Bounds on ground-state correlations in the Hubbard model with exchange on the pyrochlore lattice at n = 1

Spin-½ electrons move on an infinite three-dimensional lattice with sites A, B, C and D in each cell. Each cell's bonds, with the far end's cell offset in brackets, are A–B, A–C, A–D, B–C, B–D, C–D, B–A(1,0,0), C–A(0,1,0), D–A(0,0,1), B–D(1,0,−1), B–C(1,−1,0), C–D(0,1,−1). Each site has six bonds.

  H = Σ_bonds [−t T_ij + J S_i·S_j] + Σ_sites U d_i,

with T_ij = Σ_σ (c†_iσ c_jσ + h.c.), n_i = n_i↑ + n_i↓, d_i = n_i↑ n_i↓ and S_i the spin at i. Here t = 1, J = 0.4 and U = 4. There is n = 1 electron per site, and e is the ground-state energy per site. What can be proved about ⟨d(A000)⟩ and ⟨T(A000,B000)⟩ and about other local means, in any ground state averaged over the translations and point symmetries of H? Sites are named by position, so B100 is site B of cell (1,0,0).

Bounds and proved ranges are rounded outwards (lower ends down, upper ends up), and a tiny safety margin can shift even round values. Percentages and ratios come from the printed numbers.

Averaging also over spin rotations changes none of the means bounded here. The state's expectation values (moments) have the given density, and obey four more kinds of constraint. Minimizing and maximizing a mean over all symmetric moments that do so is a semidefinite program, whose dual certifies the range.

Positivity: ⟨O†O⟩ ≥ 0 for every O on one bond, and for all linear combinations of the following. Operators are taken from windows: those of radius 0 to 2, counted in bonds, around the site A000 hold 1, 7 and 25 sites. The largest supplies c_i; b_i. That of radius 1 supplies S_i; {n_i, n_i²}; c_i c_i; c†_i c_j; c_i c_j; ñ_i c_j; S_i c_j; c†_i c_j c_j; S_i S_j; S_i c_l; ñ_i c_l. Here a pair i, j is a bond; l is two bonds from i; ñ_i = n_i − 1; b_iσ = (2n_i,−σ − 1)c_iσ. Adjoints and all spin components are included. Positivity is also imposed for all O on the sites A000 B000 C000 D000. These involve 635 moments and give e ≥ −1.356.

Energy: a ground state lies below every trial state. Uncorrelated sites, filled at random so as to minimize just the on-site terms, have energy 0. A Hartree–Fock state with no appreciable local spins and about equal densities on all sites gives e ≤ −1.047. Separate rods holding 17/24 of the bonds, in matrix-product states of bond dimension 50, give e ≤ −0.838. So the moments' energy is held below −1.047.

Stationarity: ⟨[H, O]⟩ = 0 for every number-conserving O. A search among O of low degree gave two independent equations with no new moments, raising the bound to −1.355.

Stability: the state is a ground state of H − μN for some chemical potential μ, so ⟨O†[H − μN, O]⟩ ≥ 0. This is imposed for linear combinations of one-site operators from the window of radius 1. Since μ is unknown, they have to conserve N. For Hermitian O it is the sum rule ⟨[O, [H, O]]⟩ ≥ 0, and with X_ij = Σ_σ (c†_iσ c_jσ + h.c.) n_i,−σ:
  O = n(A000) gives 6⟨T(A000,B000)⟩ ≥ 0;
  O = d(A000) gives 6⟨X(A000,B000)⟩ ≥ 0;
  O = Sᶻ(A000) gives 1.5⟨T(A000,B000)⟩ − 1.6⟨S(A000)·S(B000)⟩ ≥ 0.

The table has the proved ranges as constraints are added, and then as some are weakened again.
constraints | ⟨d(A000)⟩ | ⟨T(A000,B000)⟩ | seconds
single bonds and energy | 0.000 to 0.470 | 0.049 to 2.000 | <0.1
positivity and energy | 0.038 to 0.258 | 0.330 to 0.667 | 9
+ stationarity | 0.070 to 0.244 | 0.377 to 0.652 | 10
+ stability | 0.070 to 0.244 | 0.377 to 0.652 | 10
no energy ceiling | 0.012 to 0.501 | −0.001 to 0.652 | 7
no energy ceiling and no stability | 0.000 to 0.501 | −0.649 to 0.652 | 8
For ⟨d(A000)⟩, stationarity narrows the range by 21%. With no ceiling it is 2.8 times as wide. For ⟨T(A000,B000)⟩, stationarity narrows the range by 18%. With no ceiling it is 2.4 times as wide, and there stability cuts 50% of the range.

With all constraints, and P_ij = c†_i↑ c†_i↓ c_j↓ c_j↑ + h.c., the proved ranges are these, beside uncertified values.
mean | bonds apart | proved range | best trial state
⟨d(A000)⟩ | 0 | 0.070 to 0.244 | 0.250
⟨T(A000,B000)⟩ | 1 | 0.377 to 0.652 | 0.666
⟨T(B000,C100)⟩ | 2 | −0.381 to 0.200 | −0.245
⟨T(B000,B100)⟩ | 2 | −0.539 to 0.387 | −0.176
⟨S(A000)·S(B000)⟩ | 1 | −0.165 to 0.028 | −0.042
⟨S(B000)·S(C100)⟩ | 2 | −0.275 to 0.141 | −0.006
⟨S(B000)·S(B100)⟩ | 2 | −0.489 to 0.202 | −0.003
⟨n(A000) n(B000)⟩ | 1 | 0.880 to 1.123 | 0.945
⟨n(B000) n(B100)⟩ | 2 | 0.717 to 1.270 | 0.996
⟨n(B000) n(C100)⟩ | 2 | 0.806 to 1.202 | 0.993
⟨P(A000,B000)⟩ | 1 | −0.032 to 0.141 | 0.055

The sign of the spin correlation is left open for ⟨S(A000)·S(B000)⟩, ⟨S(B000)·S(C100)⟩ and ⟨S(B000)·S(B100)⟩. The best trial state, which need not be stationary or stable, lies outside the range for ⟨d(A000)⟩ and ⟨T(A000,B000)⟩. The energy itself is known to 29% of the 1.047 gained over the uncorrelated sites: −1.355 ≤ e ≤ −1.047.